Slowest relaxation of recombination at two loci

N particles react by
A + E ⇌ B + D, k = 3 forward, 4 back
A + F ⇌ C + D, k = 3 forward, 1 back
B + F ⇌ C + E, k = 4 forward, 1 back
at rates k·nn′/N, or k·n(n − 1)/N for like reactants. Bound the master equation's least nonzero decay rate Δ, over all compositions, as N → ∞.

All bounds are rounded outwards (lower ones down, upper ones up). The percentage width comes from the printed bounds.

Write dp/dt = −Hp/N. Detailed balance holds at A:B:C:D:E:F = 2:1:2:3:2:1, so H is similar to a sum of positive terms hᵢⱼ, one for each pair of particles. It conserves n(B) + n(C) − n(D), n(B) + n(E) and n(C) + n(F). Two particles: H = [[3,−4], [−3,4]] on AE,BD; H = [[3,−1], [−3,1]] on AF,CD; H = [[4,−1], [−4,1]] on BF,CE; and H = 0 on any other pair. So a pair term has norm 7.

Upper bounds. The fractions obey a′ = −3ae − 3af + 4bd + cd, b′ = 3ae − 4bd − 4bf + ce, c′ = 3af + 4bf − cd − ce, d′ = 3ae + 3af − 4bd − cd, e′ = −3ae + 4bd + 4bf − ce, f′ = −3af − 4bf + cd + ce. Near an equilibrium, linear observables are eigenfunctions up to an error of order 1/√N, so each nonzero eigenvalue x of the linearized dynamics is at least Δ. Among the species present, its matrix is minus the Jacobian. For absent species it is instead minus the rate matrix of one such particle in that background, which counts as lost when a reaction leaves two of them. A search for equilibria with low x gave these examples. By composition A:B:C:D:E:F,
0:0:1:0:0:0 has [[0,0,0,0,0,0], [0,0,0,0,0,0], [0,0,0,0,0,0], [0,0,0,1,0,0], [0,0,0,0,1,0], [0,0,0,0,0,0]], x⁴(x − 1)² = 0, so Δ ≤ 1.
0:0:0:1:0:0 has [[0,0,0,0,0,0], [0,4,0,0,0,0], [0,0,1,0,0,0], [0,0,0,0,0,0], [0,0,0,0,0,0], [0,0,0,0,0,0]], x⁴(x − 1)(x − 4) = 0, so Δ ≤ 1.
0:0:0:0:1:0 has [[3,0,0,0,0,0], [0,0,0,0,0,0], [0,0,1,0,0,0], [0,0,0,0,0,0], [0,0,0,0,0,0], [0,0,0,0,0,0]], x⁴(x − 1)(x − 3) = 0, so Δ ≤ 1.
0:0:0:1:1:0 has [[3,−4,0,0,0,0], [−3,4,0,0,0,0], [0,0,2,0,0,0], [0,0,0,0,0,0], [0,0,0,0,0,0], [0,0,0,0,0,0]]/2, x⁴(x − 1)(2x − 7) = 0, so Δ ≤ 1.
0:0:0:18:0:1 has [[3,0,−18,0,0,0], [0,76,0,0,0,0], [−3,0,18,0,0,0], [0,0,0,0,0,0], [0,0,0,0,0,0], [0,0,0,0,0,0]]/19, x⁴(19x − 21)(x − 4) = 0, so Δ ≤ 21/19.
0:0:0:18:72:1 has [[219,−72,−18,0,0,0], [−216,76,−72,0,0,0], [−3,−4,90,0,0,0], [0,0,0,0,0,0], [0,0,0,0,0,0], [0,0,0,0,0,0]]/91, x⁴(91x² − 385x + 300) = 0, so Δ ≤ 1.030.

Lower bounds. H² sums products of pair terms that coincide (≥ 0), share one particle (T) or are disjoint (R ≥ 0). If T + tR ≥ κH for n particles and some fixed t, averaging over the n-subsets of N particles gives T + tR(n − 3)/(N − 3) ≥ κH(N − 2)/(n − 2). For large N the left side is at most H², so Δ ≥ κ/(n − 2). For n = 3, κ is the least generalized eigenvalue away from the zero mode. On the classes of connected states on which H acts, leaving out repeated spectra:
AAE,ABD: H = [[6,−4], [−6,4]], T = [[18,−12], [−18,12]], κ = 3
ABE,BBD: H = [[3,−8], [−3,8]], T = [[12,−32], [−12,32]], κ = 4
ABF,ACE,BCD: H = [[7,−1,−1], [−4,4,−4], [−3,−3,5]], T = [[24,−3,−4], [−12,6,−4], [−12,−3,8]], 4κ² − 19κ + 18 = 0, κ = (19 − √73)/8
ACF,CCD: H = [[3,−2], [−3,2]], T = [[3,−2], [−3,2]], κ = 1
AEF,BDF,CDE: H = [[6,−4,−1], [−3,8,−1], [−3,−4,2]], T = [[18,−24,0], [−18,32,−2], [0,−8,2]], 3κ² − 16κ + 12 = 0, κ = (8 − 2√7)/3
So Δ ≥ 0.902.
For n = 4, t = 1, κ is the least generalized eigenvalue away from the zero mode. On the worst classes of connected states on which H acts, leaving out repeated spectra:
AABF,AACE,ABCD: H = [[10,−1,−1], [−4,7,−4], [−6,−6,5]], T + R = [[66,−6,−7], [−24,30,−16], [−42,−24,23]], 11κ² − 119κ + 306 = 0, κ = (119 − √697)/22
AACF,ACCD: H = [[6,−2], [−6,2]], T + R = [[24,−8], [−24,8]], κ = 4
AAEF,ABDF,ACDE,BCDD: H = [[12,−4,−1,0], [−6,11,−1,−2], [−6,−4,5,−8], [0,−3,−3,10]], T + R = [[108,−60,−9,16], [−90,95,1,−26], [−54,4,29,−56], [36,−39,−21,66]], 21κ³ − 443κ² + 2823κ − 5601 = 0, κ = 4.215
AAFF,ACDF,CCDD: H = [[12,−1,0], [−12,4,−4], [0,−3,4]], T + R = [[108,−12,4], [−144,24,−16], [36,−12,12]], κ² − 12κ + 24 = 0, κ = 6 − 2√3
ABCF,ACCE,BCCD: H = [[7,−2,−2], [−4,5,−4], [−3,−3,6]], T + R = [[31,−8,−10], [−16,14,−8], [−15,−6,18]], 3κ² − 21κ + 34 = 0, κ = (21 − √33)/6
ABEF,ACEE,BBDF,BCDE: H = [[10,−2,−8,−1], [−4,8,0,−4], [−3,0,16,−1], [−3,−6,−8,6]], T + R = [[82,−20,−144,4], [−40,44,64,−24], [−54,12,192,−14], [12,−36,−112,34]], 10κ³ − 225κ² + 1440κ − 2836 = 0, κ = 4.558
ABFF,ACEF,BCDF,CCDE: H = [[14,−1,−1,0], [−8,7,−4,−2], [−6,−3,9,−2], [0,−3,−4,4]], T + R = [[146,−13,−15,4], [−104,37,−20,−6], [−90,−15,55,−10], [48,−9,−20,12]], 23κ³ − 435κ² + 2325κ − 3425 = 0, κ = 2.453
ACCF,CCCD: H = [[3,−3], [−3,3]], T + R = [[6,−6], [−6,6]], κ = 2
ADEF,BDDF,CDDE: H = [[6,−8,−2], [−3,12,−1], [−3,−4,3]], T + R = [[33,−80,−2], [−30,96,−4], [−3,−16,6]], 4κ² − 41κ + 64 = 0, κ = (41 − 3√73)/8
AEEF,BDEF,CDEE: H = [[9,−4,−1], [−6,8,−2], [−3,−4,3]], T + R = [[54,−36,0], [−54,48,−6], [0,−12,6]], 2κ² − 18κ + 27 = 0, κ = (9 − 3√3)/2
AEFF,BDFF,CDEF: H = [[9,−4,−1], [−3,12,−1], [−6,−8,2]], T + R = [[54,−48,−3], [−36,96,−6], [−18,−48,9]], 4κ² − 51κ + 144 = 0, κ = (51 − 3√33)/8
BBCF,BCCE: H = [[8,−2], [−8,2]], T + R = [[40,−10], [−40,10]], κ = 5
BBFF,BCEF,CCEE: H = [[16,−1,0], [−16,5,−4], [0,−4,4]], T + R = [[192,−16,4], [−256,32,−16], [64,−16,12]], κ² − 15κ + 32 = 0, κ = (15 − √97)/2
So Δ ≥ 0.950.

Lower bounds on Δ as n grows. Knabe's version uses only the n-particle gap ε and the pair term's norm, and the other columns are κ/(n − 2):
n | largest matrix | gap ε of H ≥ | Knabe (ε − 7)/(n − 2) | t = 0 | t = 1 | t = 100 | seconds
3 | 3 | 5 | none | 0.902 | 0.902 | 0.902 | 0.1
4 | 4 | 6 | none | 0.950 | 0.950 | 0.950 | 0.2
5 | 5 | 7 | none | 0.967 | 0.967 | 0.967 | 0.5
7 | 8 | 9 | 2/5 | 0.980 | 0.980 | 0.980 | 1
10 | 14 | 12 | 5/8 | 0.987 | 0.987 | 0.987 | 4

So 0.987 ≤ Δ ≤ 1, a width of 1.3% of the upper bound. A worst state (uncertified) at n = 10, t = 100 has mean composition 2:1:7:38:49:3%, against 0:0:0:50:50:0% for the nearest tied best equilibrium above.